Weighted cluster bounds for the t–J–V model on the chain at n = 2/3

Spin-½ electrons move on an infinite one-dimensional lattice, and the operators c are projected so that no site is doubly occupied. The bonds are j–(j+1). Each site has two bonds.

  H = Σ_bonds [−t T_ij + V n_i n_j + J(S_i·S_j − (1/4) n_i n_j)],

with T_ij = Σ_σ (c†_iσ c_jσ + h.c.), n_i = n_i↑ + n_i↓ and S_i the spin at i. Here t = 1, V = 1 and J = 0.3. There are n = 2/3 electrons per site, and e is the ground-state energy per site. How well do clusters of 2 to 10 sites bound e from below?

Bounds are rounded outwards (lower ones down, upper ones up). Unless stated otherwise, gaps and percentages come from the printed numbers.

Single bonds. First write H as a sum of two-site operators h.
  1 per cell: h = −T_12 + 0.3 S_1·S_2 + 0.925 n_1 n_2. With N = 0 to 2 electrons the lowest levels are 0, −1 and 0.7.
A bond holds N = 4/3 on average, and the cheapest mixture has N = 1 and 2, with weights 2/3 and 1/3, so e ≥ 2/3 × (−1) + 1/3 × (0.7) ≥ −0.4334.

Upper bounds come from trial states. Uncorrelated sites, filled at random, have energy 37/90. A Fermi sea with one fixed spin direction on each site (a net spin of 0.33 per site) gives e ≤ −0.1828. Matrix-product states of bond dimension 16, 40 and 100 give e ≤ −0.2632, −0.2645 and −0.2648. A gap is the distance from a lower bound to −0.2648, relative to the energy 37/90 + 0.2648 ≈ 0.6759 gained over the uncorrelated sites.

Anderson's clusters. Averaging a ground state over the lattice's symmetries keeps its energy and gives equivalent terms equal means. So if a cluster operator h has the same total coefficient, for each type of term, as one cell of H − μ Σ n_i, then e − (2/3)μ = ⟨h⟩, which is at least the lowest level λ of h over all sectors of particle number and Sᶻ. Each bound has its own best μ, and a cluster's means refer to a mixture of the lowest states of h with the right density. The table gives the lower bound on e when each total is shared equally, and when the shares are optimized.
row | sites | bonds | largest sector | equal weights | optimized | gap | seconds
(a) | 0 1 2 | 2 | 6 | −0.5535 | −0.4334 | 25% | <0.1
(b) | 0 1 2 3 | 3 | 12 | −0.3801 | −0.3205 | 8.2% | <0.1
(c) | 0 1 2 3 4 | 4 | 30 | −0.3686 | −0.3021 | 5.5% | 0.1
(d) | 0 1 2 3 4 5 | 5 | 90 | −0.3841 | −0.3020 | 5.5% | 0.2
(e) | 0 1 2 3 4 5 6 | 6 | 210 | −0.3412 | −0.2859 | 3.1% | 0.4
(f) | 0 1 2 3 4 5 6 7 | 7 | 560 | −0.3344 | −0.2811 | 2.4% | 0.8
(g) | 0 1 2 3 4 5 6 7 8 | 8 | 1680 | −0.3403 | −0.2810 | 2.4% | 2
(h) | 0 1 2 3 4 5 6 7 8 9 | 9 | 4200 | −0.3211 | −0.2758 | 1.6% | 8
With equal weights (d) and (g) each lose to some smaller cluster. Optimized, (b) with 4 sites beats every equal-weight row.

Number the sites as listed, from 1. Row (b) has bonds 12 23 34. Its optimized weights, at μ = 2.27, round to
  h = −0.57(T_12 + T_34)/2 − 0.43 T_23 + 0.21(S_1·S_2 + S_3·S_4)/2 + 0.09 S_2·S_3 + 0.585(n_1 n_2 + n_3 n_4)/2 + 0.34 n_2 n_3 − 0.61(n_1 + n_4)/2 − 1.66(n_2 + n_3)/2.
With 0, 1, 2, … electrons the lowest levels are about 0.00, −1.34, −1.834, −1.834, −1.51. The proved minimum gives e ≥ −1.8341 + 2.27 × 2/3 ≥ −0.3208. A separate certificate, not shown, has less rounded coefficients, and its own minimum over all particle numbers gives −0.3205.

Row (c) has bonds 12 23 34 45. Its optimized weights, at μ = 2.47, round to
  h = −0.33(T_12 + T_45)/2 − 0.67(T_23 + T_34)/2 + 0.09(S_1·S_2 + S_4·S_5)/2 + 0.21(S_2·S_3 + S_3·S_4)/2 + 0.34(n_1 n_2 + n_4 n_5)/2 + 0.585(n_2 n_3 + n_3 n_4)/2 − 0.44(n_1 + n_5)/2 − 1.24(n_2 + n_4)/2 − 0.79 n_3.
The levels are about 0.00, −1.20, −1.78, −1.949, −1.947, −1.69. The proved minimum gives e ≥ −1.9494 + 2.47 × 2/3 ≥ −0.3028. A separate certificate with less rounded coefficients gives −0.3021.

Row (d) has bonds 12 23 34 45 56. Its optimized weights, at μ = 2.37, round to
  h = −0.16(T_12 + T_56)/2 − 0.51(T_23 + T_45)/2 − 0.33 T_34 + 0.04(S_1·S_2 + S_5·S_6)/2 + 0.15(S_2·S_3 + S_4·S_5)/2 + 0.11 S_3·S_4 + 0.2(n_1 n_2 + n_5 n_6)/2 + 0.42(n_2 n_3 + n_4 n_5)/2 + 0.305 n_3 n_4 − 0.21(n_1 + n_6)/2 − 0.79(n_2 + n_5)/2 − 1.37(n_3 + n_4)/2.
The levels are about 0.00, −1.11, −1.66, −1.844, −1.882, −1.841, −1.59. The proved minimum gives e ≥ −1.8822 + 2.37 × 2/3 = −0.3022. A separate certificate with less rounded coefficients gives −0.3020.

Row (f) has bonds 12 23 34 45 56 67 78. In its certificate, at μ = 2.375, h is the sum over rows of the coefficient times the average of the operators.
operators | equal share | mean at equal shares (uncertified) | optimized coefficient, rounded
T_ij, total −1:
  T_12, T_78 | 2/7 | 0.50 | −0.102
  T_23, T_67 | 2/7 | 0.69 | −0.265
  T_34, T_56 | 2/7 | 0.49 | −0.403
  T_45 | 1/7 | 0.63 | −0.23
S_i·S_j, total 0.3:
  S_1·S_2, S_7·S_8 | 2/7 | −0.26 | 0.027
  S_2·S_3, S_6·S_7 | 2/7 | −0.10 | 0.078
  S_3·S_4, S_5·S_6 | 2/7 | −0.13 | 0.124
  S_4·S_5 | 1/7 | −0.16 | 0.071
n_i n_j, total 0.925:
  n_1 n_2, n_7 n_8 | 2/7 | 0.39 | 0.109
  n_2 n_3, n_6 n_7 | 2/7 | 0.21 | 0.237
  n_3 n_4, n_5 n_6 | 2/7 | 0.33 | 0.371
  n_4 n_5 | 1/7 | 0.28 | 0.208
n_i, total −2.375:
  n_1, n_8 | 1/4 | 0.86 | −0.135
  n_2, n_7 | 1/4 | 0.53 | −0.444
  n_3, n_6 | 1/4 | 0.65 | −0.784
  n_4, n_5 | 1/4 | 0.63 | −1.012
The levels are about 0.00, −0.83, −1.37, −1.67, −1.820, −1.864, −1.864, −1.79, −1.59. The proved minimum gives e ≥ −1.8645 + 2.375 × 2/3 ≥ −0.2812. Keeping more decimals of the minimum gives −0.2811. Equal weights let ⟨n_1⟩ exceed ⟨n_2⟩ by 0.33, and the optimum brings both to about 0.67.

Reweighting (f) gains 0.0533, or 77% of its gap at equal weights. By the unrounded bounds of separate runs, reweighting only n_i gives 70% of that gain, only n_i n_j gives 52%, only T_ij gives 17% and only S_i·S_j gives 14%. Reweighting all but n_i gives 89%, all but n_i n_j gives 99%, all but T_ij gives 88% and all but S_i·S_j gives 95%.

The gap 0.0163 of (f) splits among the terms of H by the difference of their uncertified means:
term | coefficient per site | mean in the bound | in the best trial state | part of the gap
T_ij | −1 | 0.5582 | 0.5464 | 0.0118
S_i·S_j | 0.3 | −0.1749 | −0.1676 | 0.0022
n_i n_j | 0.925 | 0.3564 | 0.3588 | 0.0022
These approximate parts add up to 0.0162.

Result: −0.2758 ≤ e ≤ −0.2648, a gap of 1.6%. The lower bound comes from row (h), by a separate certificate that is not shown. The best mean-field energy found, −0.1828, is too high by 0.0820 to 0.0930.